Quantum bond vibrations in an acyclic C₁₄H₁₆ skeleton

In a Su–Schrieffer–Heeger model without Coulomb terms, 14 π electrons in all, each of spin ½, move on 14 carbon atoms, bonded along 1–2–3–4–5–6–7–8–9–10–11, 3–14, 8–12–13. The one-electron matrix h has −t on each of the 13 bonds, and each t is the coordinate of its own untruncated oscillator, with the potential (t − 1)²/κ and the quantum ω. In units of an unstrained bond's hopping, κ = 0.6 and ω = 0.2. Enclose the ground energy E, counted from the free oscillators' zero-point energy.

Bounds are rounded outwards (lower ones down, upper ones up), and both terms of a bond's energy are rounded so as to lower it. The tables' gaps come from the printed numbers.

At t = 1, det(x + h) = x¹⁴ − 13x¹² + 64x¹⁰ − 150x⁸ + 174x⁶ − 94x⁴ + 20x² − 1. The occupied Hückel levels are −2.088, −1.944, −1.462, −1.254, −0.853, −0.594, −0.265, which give −16.920. A Lewis structure that doubles 1–2, 3–14, 4–5, 6–7, 8–9, 10–11, 12–13, at t = 1.6, gives E ≤ −7·2.6 = −18.2.

At any geometry the electrons' energy is at least −tr|X|, with X = h − μ, and tr|X| ≤ tr(A + XA⁻¹X)/2 for every matrix A > 0. That is quadratic in the t's, so H lies above a set of softened harmonic oscillators. For μ = 0 and a diagonal A, each atom adds −A/2. A bond gains −ct², with c the mean of 1/A on its two atoms, and its ground energy is −c/(1 − κc) + (ω/2)(√(1 − κc) − 1).
A = 2, as in McClelland's bound, gives E ≥ −14·1 − 13(0.7143 + 0.0164) = −23.4991. Better, take A = 1.5 on the four atoms with one bond, 2 on the eight atoms with two bonds and 2.4 on the two atoms with three bonds:
three bonds of type 1–2: c = 7/12, 1 − κc = 13/20, energy −0.8975 − 0.0194
one bond of type 1–3: c = 13/24, 1 − κc = 27/40, energy −0.8025 − 0.0179
four bonds of type 2–2: c = 1/2, 1 − κc = 7/10, energy −0.7143 − 0.0164
five bonds of type 2–3: c = 11/24, 1 − κc = 29/40, energy −0.6322 − 0.0149
So E ≥ −(4·1.5 + 8·2 + 2·2.4)/2 − 3·0.9169 − 1·0.8204 − 4·0.7307 − 5·0.6471 = −23.1294.

From above, relaxing the bonds to t = 1 + κp, with p the bond order, moves the levels to −2.83, −2.62, −2.05, −1.80, −1.34, −0.97, −0.52, at an elastic cost of 3.708. From the unrounded levels, that determinant gives E ≤ −20.551, and mixing in states with one phonon and one electron–hole pair gives E ≤ −20.612 (30 ms). The unrounded levels' HOMO–LUMO gap goes from 0.531 to 1.038. The tables give upper minus lower bound relative to the upper bound's gain over Hückel, here 3.692. The choice A = |X|, with μ at the Fermi level, makes the inequality exact at one geometry. At the relaxed one its diagonal is 1.47, 1.88, 2.17, 1.72, 1.81, 1.79, 1.75, 2.08, 1.66, 1.93, 1.38, 1.89, 1.44, 1.29. The first two rows are worked above, and each later bound is a separate certificate with a full matrix A.
A | E ≥ | gap
a number | −23.4991 | 78%
by number of bonds | −23.1294 | 68%
|X| with every t ≈ 1.39 | −21.561 | 26%
|X| at the relaxed geometry | −20.896 | 7.7%
optimized (9 ms) | −20.887 | 7.4%

At the relaxed geometry the comparison potential touches the true one and is convex, so for classical nuclei that geometry is the global minimum (to 10⁻⁶ in energy). The optimized A leaves frequencies of 0.61, 0.63, 0.65, 0.67, 0.71, 0.73, 0.75, 0.79, 0.81, 0.83, 0.83, 0.86, 0.86 times ω. Against the determinant it loses 0.336, 2.5% of that in the potential's minimum and 97.5% in zero-point energy, while the phonon admixture gains 0.061. Uncertified:
bonds | Hückel p | relaxed t | mean t in the lower bound
1–2 | 0.91 | 1.56 | 1.56
2–3 | 0.40 | 1.20 | 1.20
3–4 | 0.45 | 1.23 | 1.24
3–14 | 0.79 | 1.51 | 1.50
4–5 | 0.76 | 1.50 | 1.48
5–6 | 0.53 | 1.27 | 1.28
6–7 | 0.75 | 1.49 | 1.47
7–8 | 0.49 | 1.25 | 1.27
8–9 | 0.68 | 1.46 | 1.43
8–12 | 0.43 | 1.22 | 1.22
9–10 | 0.52 | 1.26 | 1.27
10–11 | 0.84 | 1.54 | 1.52
12–13 | 0.90 | 1.56 | 1.55

one change | range of relaxed t | E ≥, relaxed A | E ≥, optimized A | E ≤ | gap
ω = 0.03 | as above | −20.604 | −20.603 | −20.561 | 1.2%
ω = 0.3 | as above | −21.068 | −21.048 | −20.638 | 11%
ω = 0.5 | as above | −21.412 | −21.361 | −20.686 | 18%
ω = 1 | as above | −22.272 | −22.096 | −20.783 | 34%
κ = 0.1 | 1.04 to 1.09 | −17.589 | −17.588 | −17.528 | 9.9%
κ = 0.2 | 1.08 to 1.18 | −18.254 | −18.252 | −18.139 | 9.3%
κ = 0.3 | 1.11 to 1.28 | −18.917 | −18.912 | −18.752 | 8.7%
κ = 1.2 | 1.35 to 2.15 | −24.855 | −24.844 | −24.417 | 5.7%
κ = 1.5 | 1.40 to 2.44 | −26.848 | −26.838 | −26.359 | 5.1%